An off-centre donor in a parabolic well and a perpendicular magnetic field

The confinement has ω_z = 0.25, and B = 1 lies along z. In effective atomic units and without spin, H = ½(p + A)² + 0.03125(z − 0.5)² − 1/r, with A = (−½y, ½x, 0). Enclose E, the lowest level with L_z = m = −1, in the 3D continuum.

Bounds, including intermediate ones, are rounded outwards (lower ones down, upper ones up). Gaps and percentages come from the printed numbers.

In this sector H = H₀ − 1/r with H₀ = ½p² + 0.125ρ² + 0.03125z² − 0.03125z − 63/128, where ρ² = x² + y². Its transverse frequency is 0.5. Its spectrum in the sector starts at E₀ = 2·0.5 + 0.5·0.25 − 0.5 = 0.625.

Dropping the harmonic terms leaves the Coulomb level n = 2, so E ≥ −1/8 − 0.5. By the diamagnetic inequality, 0.43(p + A)² − 1/r ≥ −0.5/0.86. The rest of H is at least 0.1167, so E ≥ −0.4647. The tangent 0.125ρ² ≥ 0.433 − 0.375/ρ² turns |m| = 1 into 0.5 and n into 1.5, so dropping the well in z, E ≥ −0.2893. Giving 0.205p² to the attraction puts its level n = 2 at −0.125/0.41. Then H₀ − 0.205p² starts at 1.125·√0.59 − 0.5 ≥ 0.3641. Together, E ≥ 0.0592. From above, the trial function r e^(−λr) with nℓ = 2p has ⟨H⟩ = 0.5λ² − 0.5λ − 63/128 + (51/64)/λ², and λ = 1.3 gives E ≤ 0.1744.

To prove E ≥ ε, show that H − ε has no negative eigenvalue. For a share t of the kinetic energy, write H − ε = [t(p² + λ²)/2 − 1/r] + W. The bracket is diagonal in the Sturmians, which are Coulomb functions with the common exponent λ and ⟨1/r⟩ = 1. Its entries are tλn − 1, with n = radial nodes + ℓ + 1, so only the first few are negative. If W ≥ 0, then W ≥ WP(PWP)⁻¹PW for any projector P (Aronszajn), and with P on a few Sturmians that leaves a finite matrix. For one function φ, with w = ⟨s, Wφ⟩ on each Sturmian s, the determinant changes sign, so that one negative eigenvalue is lifted, if ⟨φ, Wφ⟩ + Σw²/(tλn − 1) < 0. Sturmians left out of a table have w = 0.

Take t = 0.309, λ = 1.5 and ε = 0.0861. Then H₀ − 0.1545p² starts at 1.125·√0.691 − 0.5 ≥ 0.43517. That is at least ε + tλ²/2 = 0.433725, so W ≥ 0. For the single Sturmian φ with nℓ = 2p,
  Wφ = [2.073/r − 1.7032875 + 0.125ρ² + 0.03125z² − 0.03125z]φ.
The table has each operator's element between s and φ at λ = 1. By scaling, w is their sum with the weights −1.7032875/1.5 = −1.135525, 0.125/1.5³ ≈ 0.03703704, 0.03125/1.5³ ≈ 0.009259259 and −0.03125/1.5² ≈ −0.01388889, plus 2.073 for s = φ.
s (nℓ) | overlap | ρ² | z² | z | w | tλn − 1 | w²/(tλn − 1)
2p | 2 | 12 | 3 | 0 | 0.27417 | −0.073 | −1.0297
3p | −1 | −18 | −9/2 | 0 | 0.42719 | 0.3905 | 0.46733
3d | 0 | 0 | 0 | 3 | −0.041667 | 0.3905 | 0.0044459
4p | 0 | 18√10/5 | 9√10/10 | 0 | 0.44799 | 0.854 | 0.23501
4d | 0 | 0 | 0 | −√6/2 | 0.017010 | 0.854 | 3.39e-4
4f | 0 | −8√15/5 | 8√15/5 | 0 | −0.17213 | 0.854 | 0.034694
5p | 0 | −6√5/5 | −3√5/10 | 0 | −0.10559 | 1.3175 | 0.0084624
5f | 0 | 2√30/5 | −2√30/5 | 0 | 0.060858 | 1.3175 | 0.0028112
The last column and ⟨φ, Wφ⟩ = 0.27417 add up to −0.0024 < 0. That lifts the bracket's only negative entry, so E ≥ 0.0861.

A mixture φ = Σ c·s does better, at t = 0.24, λ = 1.8 and ε = 0.089. Then H₀ − 0.12p² starts at 1.125·√0.76 − 0.5 ≥ 0.48075. That covers ε + tλ²/2 = 0.4778. With ⟨X⟩ for ⟨s, Xφ⟩ at λ = 1.8,
  w = ⟨s, Wφ⟩ = 1.368·n·c − 2.2011875⟨1⟩ + 0.125⟨ρ²⟩ + 0.03125⟨z²⟩ − 0.03125⟨z⟩.
s (nℓ) | c | ⟨1⟩ | ⟨ρ²⟩ | ⟨z²⟩ | ⟨z⟩ | w | tλn − 1 | w²/(tλn − 1)
2p | 20 | 25.00 | 54.63 | 13.66 | 0 | 6.946 | −0.136 | −354.8
3p | −5 | −18.566 | −93.121 | −23.280 | 0 | 7.980 | 0.296 | 215.1
3d | 0 | 0 | 0 | 0 | 24.585 | −0.7683 | 0.296 | 1.994
4p | −1 | 2.170 | 67.26 | 16.82 | 0 | −1.315 | 0.728 | 2.375
4d | 0 | 0 | 0 | 0 | −14.14 | 0.4419 | 0.728 | 0.27
4f | 0 | 0 | −31.17 | 31.17 | 0 | −2.922 | 0.728 | 11.73
5p | 0 | 1.179 | −14.98 | −3.746 | 0 | −4.585 | 1.16 | 18.12
5d | 0 | 0 | 0 | 0 | 0.4051 | −0.01266 | 1.16 | 1.4e-4
5f | 0 | 0 | 14.13 | −14.13 | 0 | 1.325 | 1.16 | 1.513
6p | 0 | 0 | −5.462 | −1.365 | 0 | −0.7254 | 1.592 | 0.33
6d | 0 | 0 | 0 | 0 | 1.0956 | −0.03424 | 1.592 | 7.4e-4
6f | 0 | 0 | 1.0556 | −1.0556 | 0 | 0.09896 | 1.592 | 0.0062
7p | 0 | 0 | 2.435 | 0.6087 | 0 | 0.3234 | 2.024 | 0.052
7f | 0 | 0 | −1.380 | 1.380 | 0 | −0.1294 | 2.024 | 0.0083
Here Σ cw = 100.3 and the last column sums to −103.3. Their total is negative, so E ≥ 0.089.

Now P takes all Sturmians with n ≤ N. The upper bound is Rayleigh–Ritz's in the same shells, with its own λ, and both are checked in interval arithmetic.
N | functions | λ | t | lower | upper | gap/binding | seconds, given λ
2 | 1 | 1.5 | 0.309 | 0.0863 | 0.175 | 0.17 | 0.01
3 | 3 | 1.9 | 0.2226 | 0.0898 | 0.122 | 0.061 | 0.01
4 | 6 | 1.6 | 0.282 | 0.0923 | 0.1011 | 0.017 | 0.01
6 | 15 | 1.6 | 0.2814 | 0.09343 | 0.09425 | 0.0015 | 0.02
8 | 28 | 2 | 0.2048 | 0.093607 | 0.093723 | 2.2e-4 | 0.03
11 | 55 | 2.5 | 0.1432 | 0.0936667 | 0.09367010 | 6.4e-6 | 0.04
15 | 105 | 3 | 0.1 | 0.093669659 | 0.093669672 | 2.4e-8 | 0.03
The binding energy obeys 0.531330328 ≤ E₀ − E ≤ 0.531330341, and relative gaps use its lower end. The earlier lower bounds fall short of the best upper one by 135% (free atom), 105% (diamagnetic inequality), 72% (tangent), 6.5% (shared kinetic energy), 1.4% (one-function projection) and 0.88% (mixture).

Keeping only the lowest angular momenta, at N = 8 and the same λ, with t searched afresh:
max ℓ | its weight in ψ at N = 15 (uncertified) | lower | upper
1 | 0.9762 | 0.0925 | 0.110
2 | 0.0068 | 0.0927 | 0.108
3 | 0.0162 | 0.09359 | 0.09461
4 | 3.4e-4 | 0.093607 | 0.09431
5 | 3.7e-4 | 0.093607 | 0.093754

The best Ritz function's moments (uncertified), with the first trial's in brackets, are ⟨1/r⟩ ≈ 0.583 (0.650), ⟨ρ²⟩ ≈ 3.23 (3.55), ⟨z²⟩ ≈ 1.26 (0.888) and ⟨z⟩ ≈ 0.187 (0).

Other levels, bounded the same way:
sector | level | lower | upper | level − E ≥ | ≤
m = 0 | 1 | −0.30274 | −0.30273 | −0.39641 | −0.39639
m = −2 | 1 | 0.20918 | 0.20919 | 0.11551 | 0.11553
m = −3 | 1 | 0.27006 | 0.27007 | 0.17639 | 0.17641

Varying B:
B | E₀ | binding at least | at most
0.35 | 0.3 | 0.36609 | 0.36611
0.7 | 0.475 | 0.46716 | 0.46718
1 | 0.625 | 0.53133 | 0.53134
1.4 | 0.825 | 0.60043 | 0.60044